A moment bootstrap for the Kondo–Hubbard model on the honeycomb lattice at n = 1

Spin-½ electrons move on an infinite two-dimensional lattice with sites A and B in each cell. Each site i also has a localized spin ½, labelled i′. Each cell's bonds, with the far end's cell offset in brackets, are A–B, B–A(1,0), B–A(0,1). Each site has three bonds.

  H = −Σ_bonds t T_ij + Σ_sites [(U/2) q_i² + J_K S_i·S_i′],

with T_ij = Σ_σ (c†_iσ c_jσ + h.c.), q_i = n_i − 1 and S_i the spin at i. Here t = 1, U = 3 and J_K = 1. There is n = 1 electron per site, and e is the ground-state energy per site. Which families of operators raise the lower bound on e most?

Bounds on e are rounded outwards (lower ones down, upper ones up). Gaps and percentages come from the rounded bounds.

For any operators O_a, the matrix ⟨O_a† O_b⟩ is positive semidefinite. The expectation values (moments) of a ground state averaged over the symmetries of H, particle–hole included, obey this. So the least energy of all symmetric moments that do, and that have the given density, is a lower bound, which a sum of squares certifies. Sites are named by position, so B10 is site B of cell (1,0). The equation of motion
  [c↑(A11), H] = −[c↑(B01) + c↑(B10) + c↑(B11)] + 3(n↓(A11) − ½) c↑(A11) + 0.5(S(A11′)·σ c(A11))↑
suggests which O to try, with σ the Pauli matrices.

Positive density matrices on single bonds, kept throughout, give e ≥ −2.4039. At that optimum the amplitudes g = ⟨c†_i↑ c_j↑⟩ around the unprimed orbital of a site have Σg² = 3 × 0.468² ≈ 0.657, above Pauli's limit ⟨n↑⟩(1 − ⟨n↑⟩) = 0.500 × 0.500 ≈ 0.250. Operators are taken from windows: those of radius 0 to 3, counted in bonds, around the site A00 hold 1, 4, 10 and 19 sites. Taking as O every c_i and c†_i in the largest window gives −1.9336. That optimum has Σg² = 3 × 0.267² ≈ 0.214. The orbital is empty, spin up, spin down or doubly occupied with probabilities 0.069, 0.431, 0.431 and 0.069, for which Cauchy–Schwarz allows 0.431(√0.069 + √0.069)² ≈ 0.119, so no state has these moments. Adding b_iσ = (2n_i,−σ − 1)c_iσ and S_i′ c_i gives −1.3219. With windows of radius 0, 1, 2 and 3 this bound is −2.4039, −1.3617, −1.3280 and −1.3219.

Upper bounds come from trial states. Uncorrelated sites, filled at random so as to minimize just the on-site terms, have energy −0.75. A Fermi sea among frozen local spins (hardly any net spin) gives e ≤ −0.9804. Separate strips holding 13/15 of the bonds, in matrix-product states of bond dimension 120, give e ≤ −1.1066. A gap is the distance from a lower bound to −1.1066, relative to the energy −0.75 + 1.1066 = 0.3566 gained over the uncorrelated sites.

Each round now tries every remaining family and keeps the best. One-site operators fill the window of radius 3, and the others that of radius 2, which has 9 bonds. Here a pair i, j is a bond; l is two bonds from i. Adjoints and all spin components are included, and an index may be primed. The 3-site ρ is the density matrix of the sites A00 B00 A01. A ground state also has ⟨[H, O]⟩ = 0, which is tried for number-conserving O of low degree whose equation needs no new moments. Each entry is the rise of the rounded lower bound, in percent of the distance 0.2153 from −1.3219 to the upper bound, and 0 stands for anything under 0.05.
family | new moments at first | round 1 | round 2 | round 3 | round 4 | round 5 | round 6
{n_i, n_i², S_i S_i′, S_i, c†_i c_j} | 147 | 0 | 1.6 | 0.2 | 0.7 | 1.3 | kept
{c_i c_i, c_i c_j} | 22 | 0 | 0 | 0 | 0 | 0 | 0
q_i c_j | 40 | 0.3 | 1.7 | 1.3 | 0.8 | 0.7 | 0.7
S_i c_j | 143 | 31.5 | kept | kept | kept | kept | kept
c†_i c_j c_j | 40 | 0.1 | 0.8 | 0.6 | 0.4 | 0.7 | 0.8
S_i b_j | 143 | 13.9 | 4.6 | 6.4 | kept | kept | kept
c†_i c_l | 62 | 0 | 0 | 0 | 0 | 0 | 0.1
c_i c_l | 34 | 0 | 0 | 0 | 0 | 0 | 0
S_i c_l | 286 | 3.6 | 6.5 | kept | kept | kept | kept
3-site ρ | 387 | 7.4 | 3.6 | 1.3 | 1.6 | kept | kept
⟨[H, O]⟩ = 0 | 0 | 0 | 0.1 | 0.2 | 0 | 0 | 0.8
Most of what S_i b_j offered in round 1 is also supplied by S_i c_j.

In the ladder each row adds to those above it. The last columns are some uncertified means at one optimum. Sums and limits use their unrounded values.
added | moments | largest matrix | seconds for this solve alone | lower bound | gap | S_i·S_i′ | q_i² | T_ij | Σg² | its Cauchy–Schwarz limit
bonds only | 25 | 10 | <0.1 | −2.4039 | 364% | −0.136 | 0.360 | 1.872 | 0.657 | 0.230
c_i | 30 | 19 | <0.1 | −1.9336 | 232% | −0.539 | 0.138 | 1.068 | 0.214 | 0.119
{b_i, S_i′ c_i} | 64 | 57 | <0.1 | −1.3219 | 60% | −0.498 | 0.151 | 0.700 | 0.092 | 0.128
S_i c_j | 207 | 93 | 0.3 | −1.2541 | 41% | −0.456 | 0.198 | 0.731 | 0.100 | 0.159
S_i c_l | 617 | 153 | 1 | −1.2401 | 37% | −0.450 | 0.199 | 0.725 | 0.099 | 0.159
S_i b_j | 1011 | 189 | 4 | −1.2264 | 34% | −0.452 | 0.205 | 0.721 | 0.098 | 0.163
3-site ρ | 1354 | 189 | 7 | −1.2229 | 33% | −0.453 | 0.204 | 0.717 | 0.096 | 0.162
{n_i, n_i², S_i S_i′, S_i, c†_i c_j} | 1473 | 189 | 8 | −1.2202 | 32% | −0.451 | 0.206 | 0.719 | 0.097 | 0.163
⟨[H, O]⟩ = 0 | 1473 | 189 | 6 | −1.2185 | 31% | −0.449 | 0.203 | 0.716 | 0.096 | 0.162
all the others at once | 1846 | 225 | 10 | −1.2152 | 30% | −0.454 | 0.205 | 0.713 | 0.095 | 0.163
A spin with three neighbours has Σ_j S_i·S_j ≥ −1.25. In the row 'bonds only', the unprimed orbital of a site holds a spin with probability 0.640, which allows −0.800, yet the sum is −1.346. The later rows respect this to 0.01 on that orbital.

From the bound −1.2185 after round 6, leaving out {b_i, S_i′ c_i} costs 0.0968; c_i costs 0.0773; S_i c_j costs 0.0324; S_i b_j costs 0.0157; S_i c_l costs 0.0156; {n_i, n_i², S_i S_i′, S_i, c†_i c_j} costs 0.0043; 3-site ρ costs 0.0042; ⟨[H, O]⟩ = 0 costs 0.0017.

The gap 0.1086 of the best bound splits among the terms of H by the difference of their uncertified means:
term | coefficient per site | mean in the bound | in the best trial state | part of the gap
S_i·S_i′ | 1 | −0.4539 | −0.5509 | −0.0970
q_i² | 1.5 | 0.2054 | 0.1570 | −0.0726
T_ij | −1.5 | 0.7130 | 0.5275 | 0.2783
These approximate parts add up to 0.1087.

Result: −1.2152 ≤ e ≤ −1.1066, a gap of 30%. The best mean-field energy found, −0.9804, is too high by 0.1262 to 0.2348.